Whole electrons as constraints: HPSH⁺ as the P–S bond stretches, (8e, 7o)

The model geometry is planar Cs, with these bond lengths in Å: P–S 1.99; P–H1 1.43; S–H2 1.36. Angles: H1–P–S 92°, H2–S–P 97°. Dihedral: H1–P–S–H2 180°. From there P–S is set to r = 1.99, 4, 5 and 6.4 Å, the pieces moving rigidly. At each point H is the Coulomb Hamiltonian of 8 electrons in the 7 active orbitals of a ¹A′ CASSCF/cc-pVDZ solution, with 12 inner orbitals (10 a′, 2 a″) kept full. This finite model is defined by its integrals in double precision, and its lower bounds say nothing about the continuum.

The active orbitals are rotated to diagonalize their Löwdin population on one side of the bond, A (P and H1), assigned to A if that exceeds ½, and made natural within each side. At 6.4 Å, A has orbitals 1, 2, 3, 4 and 5 of these (Cs labels):
1 (a′): P 3s
2 (a′): σ(P–H1); P 3p 54%, H1 1s 45%
3 (a″): P 3pπ
4 (a′): P 3p
5 (a′): σ*(P–H1); H1 1s 44%, P 3p 42%
6 (a′): S 3p
7 (a″): S 3pπ

E(r) is H's lowest singlet eigenvalue, in millihartree (mEh) from −739.199 hartree, and the stretching energy is E(6.4 Å) − E(1.99 Å). Do the density-matrix lower bounds share out fractions of an electron, and what does it buy to forbid that?

Energy bounds are rounded outwards (lower ones down, upper ones up). The gaps and percentages that follow come from the printed numbers.

⟨H⟩ is linear in the one- and two-electron density matrices (the moments), so its minimum under conditions that every state obeys is a lower bound, here certified in interval arithmetic. The minimizing moments are called the optimum. With annihilators a, occupations n = a†a and their total N, ⟨B†B⟩ ≥ 0 for any linear combination B of monomials aa (D), a†a† (Q) or a†a (G). For aaa (T1) or a†aa (T2), the three-electron terms cancel in ⟨B†B + BB†⟩ ≥ 0. The moments are spin-invariant, and obey the sum rules ⟨X(N − 8)⟩ = ⟨XS_z⟩ = 0 for X = 1 or a†a.

A count K, meaning a sum of occupations with integer coefficients, has integer eigenvalues, so ⟨(K − j)(K − j − 1)⟩ ≥ 0 for every whole j. This cut is linear in the moments. It says that if ⟨K⟩ has the fractional part f, then K's variance is at least f(1 − f), where G only asks for 0.

Full CI gives a numerically exact trial state Ψ, and a stretching energy of 152.428 mEh. Each lower bound below is followed by its gap to the trial energy, as a share of that. N_A counts the active electrons on A, and is listed by its mean and variance (rounded and uncertified). A ! marks a variance that no state could have.
r | E ≤ | N_A in Ψ | E ≥ by DQG | its N_A | E ≥ by DQG+T1+T2 | its N_A
1.99 Å | −0.176 | 5.387, 0.547 | −9.07 (5.8%) | 5.392, 0.517 | −0.433 (0.17%) | 5.388, 0.544
4 Å | 138.371 | 5.604, 0.241 | 103.3 (23%) | 5.539, 0.062 ! | 116.2 (15%) | 5.556, 0.051 !
5 Å | 150.857 | 5.986, 0.014 | 105.4 (30%) | 5.623, 0.003 ! | 113.9 (24%) | 5.631, 0.002 !
6.4 Å | 152.252 | 6.000, 0.000 | 101.3 (33%) | 5.616, 0.000 ! | 109.6 (28%) | 5.624, 0.000 !
So at 6.4 Å, DQG and DQG+T1+T2 share the charge between the sides as no state or mixture of states could.

At 6.4 Å, Ψ has the leading weights |2211011⟩ 0.980, |2011211⟩ 0.012, |1211111⟩ 0.0060, |2111111⟩ 0.0011 (digits are occupations), and the mean occupations 1.99, 1.97, 1.00, 1.00, 0.03, 1.00, 1.00. The DQG optimum has 1.97, 1.96, 0.82, 0.83, 0.04, 1.19, 1.19. A search over coefficients 0 and ±1 now adds, at first one at a time, cuts that are violated by over 0.001 (n with no arrow counts both spins). Each line describes the optimum under the cuts above it, only the first few are shown, and a sum marked ≈ was taken before rounding. From DQG, each line's cut is the best of up to six tried, except an opening one for N_A.

From DQG, where E ≥ 101.3:
K = N_A = n₁ + n₂ + n₃ + n₄ + n₅ has the mean 1.972 + 1.958 + 0.815 + 0.831 + 0.040 ≈ 5.616 and, from its terms' variances and covariances, the variance 0.052 + 0.078 + 0.155 + 0.148 + 0.077 + 2(0.020 − 0.022 − 0.021 − 0.030 − 0.024 − 0.001 − 0.074 − 0.132 + 0.021 + 0.008) ≈ 0.000, below 0.616×0.384 = 0.237 (in Ψ, 6.000 and 0.000). Imposing ⟨(K − 5)(K − 6)⟩ ≥ 0 gives E ≥ 148.06, with 92% of the gap closed.
K = n₁ + n₂ + n₅ has the mean 3.9840 and the variance 0.0095, below 0.9840×0.0160 = 0.0157 (in Ψ, 4.0000 and 0.0000). Imposing ⟨(K − 3)(K − 4)⟩ ≥ 0 gives E ≥ 148.20, with 92% of the gap closed so far.
K = n₁↑ + n₂↓ + n₅↓ has the mean 1.9916 and the variance 0.0051, below 0.9916×0.0084 = 0.0083 (in Ψ, 2.0000 and 0.0029). Imposing ⟨(K − 1)(K − 2)⟩ ≥ 0 gives E ≥ 148.64, with 93% of the gap closed so far.

From DQG+T1+T2, where E ≥ 109.6:
K = N_A = n₁ + n₂ + n₃ + n₄ + n₅ has the mean 5.624 and the variance 0.000, below 0.624×0.376 = 0.235 (in Ψ, 6.000 and 0.000). Imposing ⟨(K − 5)(K − 6)⟩ ≥ 0 gives E ≥ 152.234, with 99.96% of the gap closed.

At 4 Å, the orbitals are 1 [P 3s, a′], 2 [σ(P–H1), a′], 3 [P 3pπ, a″], 4 [P 3p, a′], 5 [σ*(P–H1), a′], 6 [S 3p, a′] and 7 [S 3pπ, a″], with the first 5 on A. Ψ has the leading weights |2211011⟩ 0.590, |2210021⟩ 0.381, |2011211⟩ 0.0074, |2010221⟩ 0.0050, and the mean occupations 1.99, 1.97, 1.00, 0.62, 0.03, 1.39, 1.00. The DQG optimum has 1.97, 1.96, 0.89, 0.68, 0.04, 1.31, 1.15.

From DQG, where E ≥ 103.3:
K = N_A = n₁ + n₂ + n₃ + n₄ + n₅ has the mean 1.971 + 1.959 + 0.893 + 0.678 + 0.038 ≈ 5.539 and, from its terms' variances and covariances, the variance 0.053 + 0.079 + 0.107 + 0.234 + 0.074 + 2(0.019 − 0.019 − 0.025 − 0.030 + 0.011 − 0.041 − 0.070 − 0.115 + 0.001 + 0.026) ≈ 0.062, below 0.539×0.461 = 0.248 (in Ψ, 5.604 and 0.241). Imposing ⟨(K − 5)(K − 6)⟩ ≥ 0 gives E ≥ 128.11, with 71% of the gap closed.
K = n₁↑ + n₂↓ + n₅↓ has the mean 1.9845 and the variance 0.0106, below 0.9845×0.0155 = 0.0153 (in Ψ, 1.9948 and 0.0080). Imposing ⟨(K − 1)(K − 2)⟩ ≥ 0 gives E ≥ 128.37, with 71% of the gap closed so far.

From DQG+T1+T2, where E ≥ 116.2:
K = N_A = n₁ + n₂ + n₃ + n₄ + n₅ has the mean 5.556 and the variance 0.051, below 0.556×0.444 = 0.247 (in Ψ, 5.604 and 0.241). Imposing ⟨(K − 5)(K − 6)⟩ ≥ 0 gives E ≥ 137.403, with 96% of the gap closed.

The lower bounds after up to 27 such cuts each (at most 12 a round), with the share of each gap that the cut for N_A alone closes, and that all of them close (– if the search found none violated by over 0.001 at the start, or there was no gap):
r | DQG and cuts | N_A alone | all cuts | DQG+T1+T2 and cuts | N_A alone | all cuts
1.99 Å | −8.92 (5.7%) | – | 1.7% | −0.433 (0.17%) | – | –
4 Å | 128.51 (6.5%) | 71% (E ≥ 128.11) | 72% | 137.403 (0.64%) | 96% (E ≥ 137.403) | 96%
5 Å | 146.49 (2.9%) | 89% (E ≥ 145.80) | 90% | 150.758 (0.065%) | 99.7% (E ≥ 150.758) | 99.7%
6.4 Å | 148.69 (2.3%) | 92% (E ≥ 148.06) | 93% | 152.234 (0.012%) | 99.96% (E ≥ 152.234) | 99.96%

At 6.4 Å, DQG with cuts (4.7 s, the whole search included) is tighter than DQG+T1+T2 without (1.8 s). In this orbital space the stretching energy is at least 101.3 − (−0.176) = 101.476 mEh by DQG, and at least 152.234 − (−0.176) = 152.41 by DQG+T1+T2 and cuts.